Casimir inequalities for a spin-½ Heisenberg strip with two sites, two triangles and four squares per cell

Each cell n ∈ ℤ has spins aₙ and bₙ of length ½ (ħ = 1), and

H = Σₙ [−3 (aₙ·bₙ + bₙ·aₙ₊₂ + bₙ·bₙ₊₁) + 4 (aₙ·aₙ₊₁ + aₙ·aₙ₊₂)].

Bound the ground-state energy per cell, e, in exact rationals by adding angular momenta.

Bounds and percentage ranges are rounded outwards (lower ends down, upper ends up), but a fraction's decimal after ≈ is rounded to the nearest. The gap and percentages come from the printed bounds.

Averaged over n, let x = ⟨aₙ·bₙ + bₙ·aₙ₊₂⟩/2, y = ⟨aₙ·aₙ₊₁⟩, z = ⟨aₙ·aₙ₊₂⟩ and u = ⟨bₙ·bₙ₊₁⟩, so that e = −6x + 4y + 4z − 3u. A block here is two groups of spins, with one coupling inside each and one between them. The pairs in a group of total length A add up to [A(A + 1) − Σs(s + 1)]/2, and groups of lengths A ≥ B have a scalar product in [−B(A + 1), AB]. A block's lowest level, averaged over its images under the lattice's symmetries, is a linear inequality on the means, and a linear program combines these.

Single bonds give x ≤ 1/4, y ≥ −3/4, z ≥ −3/4 and u ≤ 1/4, so e ≥ −3/2 − 3 − 3 − 3/4 = −33/4 = −8.25.

Blocks of three spins:
- With a₁ + a₃ of length 0 or 1, −2 b₁·(a₁ + a₃) + a₁·a₃ is at least 0 − 3/4 = −3/4 or −1 + 1/4 = −3/4, so −4x + z ≥ −3/4 (the last optimum had −7/4).
- (a₁ + a₂ + a₃)² ≥ 3/4 (spin ½ or more) puts its three pairs' sum at or above (3/4 − 3×3/4)/2, so 2y + z ≥ −3/4 (was −9/4).
- a₃·(a₁ + a₅) ≥ −½×(1 + 1), so z ≥ −1/2 (was −3/4).
Then e = (3/2)(−4x + z) + 2(2y + z) + (1/2)z − 3u ≥ −9/8 − 3/2 − 1/4 − 3/4 = −29/8 = −3.625. An optimal point is x = 1/16, y = −1/8, z = −1/2, u = 1/4. Such blocks of four, five or six gain nothing in x, y, z and u alone.

Bring in the uncoupled p = ⟨aₙ·aₙ₊₃⟩ and q = ⟨aₙ·aₙ₊₄⟩, which must cancel in the end:
- With a₁ + a₂ + a₄ + a₅ of length 0, 1 or 2, 4 a₃·(a₁ + a₂ + a₄ + a₅) + a₁·a₂ + a₁·a₄ + a₁·a₅ + a₂·a₄ + a₂·a₅ + a₄·a₅ is at least 0 − 3/2 = −3/2, −4 − 1/2 = −9/2 or −6 + 3/2 = −9/2, so 10y + 9z + 2p + q ≥ −9/2.
- With a₁ + a₂ of length 0 or 1, −2 a₅·(a₁ + a₂) + a₁·a₂ is at least 0 − 3/4 = −3/4 or −1 + 1/4 = −3/4, so y − 2p − 2q ≥ −3/4.
- a₁·a₄ ≤ ½×½, so p ≤ 1/4.
Then e = (3/2)(−4x + z) + (13/10)(2y + z) + (2/15)(10y + 9z + 2p + q) + (1/15)(y − 2p − 2q) − 3u − (2/15)p ≥ −9/8 − 39/40 − 3/5 − 1/20 − 3/4 − 1/30 = −53/15 ≈ −3.5333. An optimal point is x = 13/120, y = −13/60, z = −19/60, u = 1/4, p = 1/4, q = 1/60.

Bring in the uncoupled r = ⟨bₙ·aₙ₊₁⟩ and t = ⟨aₙ·bₙ₊₁ + bₙ·aₙ₊₃⟩/2, which must cancel in the end:
- With a₁ + a₂ + a₃ + a₄ of length 0, 1 or 2, −2 b₁·(a₁ + a₂ + a₃ + a₄) + a₁·a₂ + a₁·a₃ + a₁·a₄ + a₂·a₃ + a₂·a₄ + a₃·a₄ is at least 0 − 3/2 = −3/2, −1 − 1/2 = −3/2 or −2 + 3/2 = −1/2, so −4x + 3y + 2z + p − 2r − 2t ≥ −3/2.
- With a₁ + b₂ + a₃ of length ½ or 3/2, −3 b₁·(a₁ + b₂ + a₃) + a₁·b₂ + a₁·a₃ + b₂·a₃ is at least −3/4 − 3/4 = −3/2 or −9/4 + 3/4 = −3/2, so −6x + z − 3u + r + t ≥ −3/2.
- (a₁ + a₃ + a₅)² ≥ 3/4 (spin ½ or more) puts its three pairs' sum at or above (3/4 − 3×3/4)/2, so 2z + q ≥ −3/4.
Then e = (3/8)(−4x + 3y + 2z + p − 2r − 2t) + (3/4)(−6x + z − 3u + r + t) + (3/11)(10y + 9z + 2p + q) + (13/88)(y − 2p − 2q) + (1/44)(2z + q) − (3/4)u − (5/8)p ≥ −9/16 − 9/8 − 27/22 − 39/352 − 3/176 − 3/16 − 5/32 = −149/44 ≈ −3.3864. An optimal point is x = 5/66, y = −19/132, z = −53/132, u = 1/4, p = 1/4, q = 7/132, r = 25/264, t = 1/88.

All two-group blocks of up to six among nine consecutive spins (ordered a₁, b₁, a₂, …), with 13 unknowns, give e ≥ −3.3746 from 10 inequalities, a separate certificate that is not printed. The uncoupled p, q, r and t were picked with hindsight, by trying subsets of the means in this program's certificate.

From above, take products of blocks in which two groups at full length are coupled to their least total spin. The projection theorem gives the moments, and a bond between blocks has their product. Periods of 1, 2, 3 and 4 cells were searched.
- Single spins, repeated every three cells: point a₁, b₁, b₂, a₃, b₃ up and a₂ down. Then x = (4×1/4 − 2×1/4)/6 = 1/12, y = (−2×1/4 + 1/4)/3 = −1/12, z = (1/4 − 2×1/4)/3 = −1/12 and u = 1/4, so e ≤ −23/12 ≈ −1.9167.
- Pairs, repeated every two cells: couple a₁ with a₂ to a singlet, so that ⟨a₁·a₂⟩ = −3/4; point b₁, b₂ up. Then x = 0, y = (−3/4 + 0)/2 = −3/8, z = 0 and u = 1/4, so e ≤ −9/4 = −2.25.
- Up to four spins, repeated every four cells: couple a₁ + a₄ (spin 1) with a₂ + a₃ (spin 1) to a singlet, so that, for example, ⟨a₁·a₂⟩ = −1/2; point b₁, b₂, b₃, b₄ up. Then x = 0, y = (−2×1/2 + 1/4 + 0)/4 = −3/16, z = (−2×1/2 + 2×0)/4 = −1/4 and u = 1/4, so e ≤ −5/2 = −2.5.

Numerically, weighted clusters of 13 spins certify e ≥ −3.048 (6 s for the best cluster tried), and a matrix-product state of bond dimension 32 certifies e ≤ −2.855 (1 s). The gap between the rational bounds −3.3746 (from all two-group blocks) and −5/2 is 0.875, about 31% of |e| ≈ 2.855. By the numerical bounds, the rational lower bound's own error is 37 to 60% of that gap.

The matrix-product state has x = 0.0576, y = −0.1212, z = −0.3296, u = 0.2355, p = 0.1151, q = 0.0834, r = −0.0007 and t = 0.0279 (uncertified). Its excess over −149/44, which includes its own error, is the sum of each inequality's slack times its multiplier:

inequality | slack | multiplier | product
−4x + 3y + 2z + p − 2r − 2t ≥ −3/2 | 0.3075 | 3/8 | 0.1153
−6x + z − 3u + r + t ≥ −3/2 | 0.1455 | 3/4 | 0.1091
10y + 9z + 2p + q ≥ −9/2 | 0.6352 | 3/11 | 0.1732
y − 2p − 2q ≥ −3/4 | 0.2318 | 13/88 | 0.0342
2z + q ≥ −3/4 | 0.1742 | 1/44 | 0.0040
u ≤ 1/4 | 0.0145 | 3/4 | 0.0109
p ≤ 1/4 | 0.1349 | 5/8 | 0.0843

These products, from the rounded means, add up to 0.5310.

With coupling J on the x and u bonds, e = 2Jx + 4y + 4z + Ju. Leaving out the uncoupled pairs, the inequalities above give:

J | optimal x, y, z, u | e ≥
−16 to −4 | 1/4, −1/2, 1/4, 1/4 | −1 + (3/4)J
−4 to 0 | 1/16, −1/8, −1/2, 1/4 | −5/2 + (3/8)J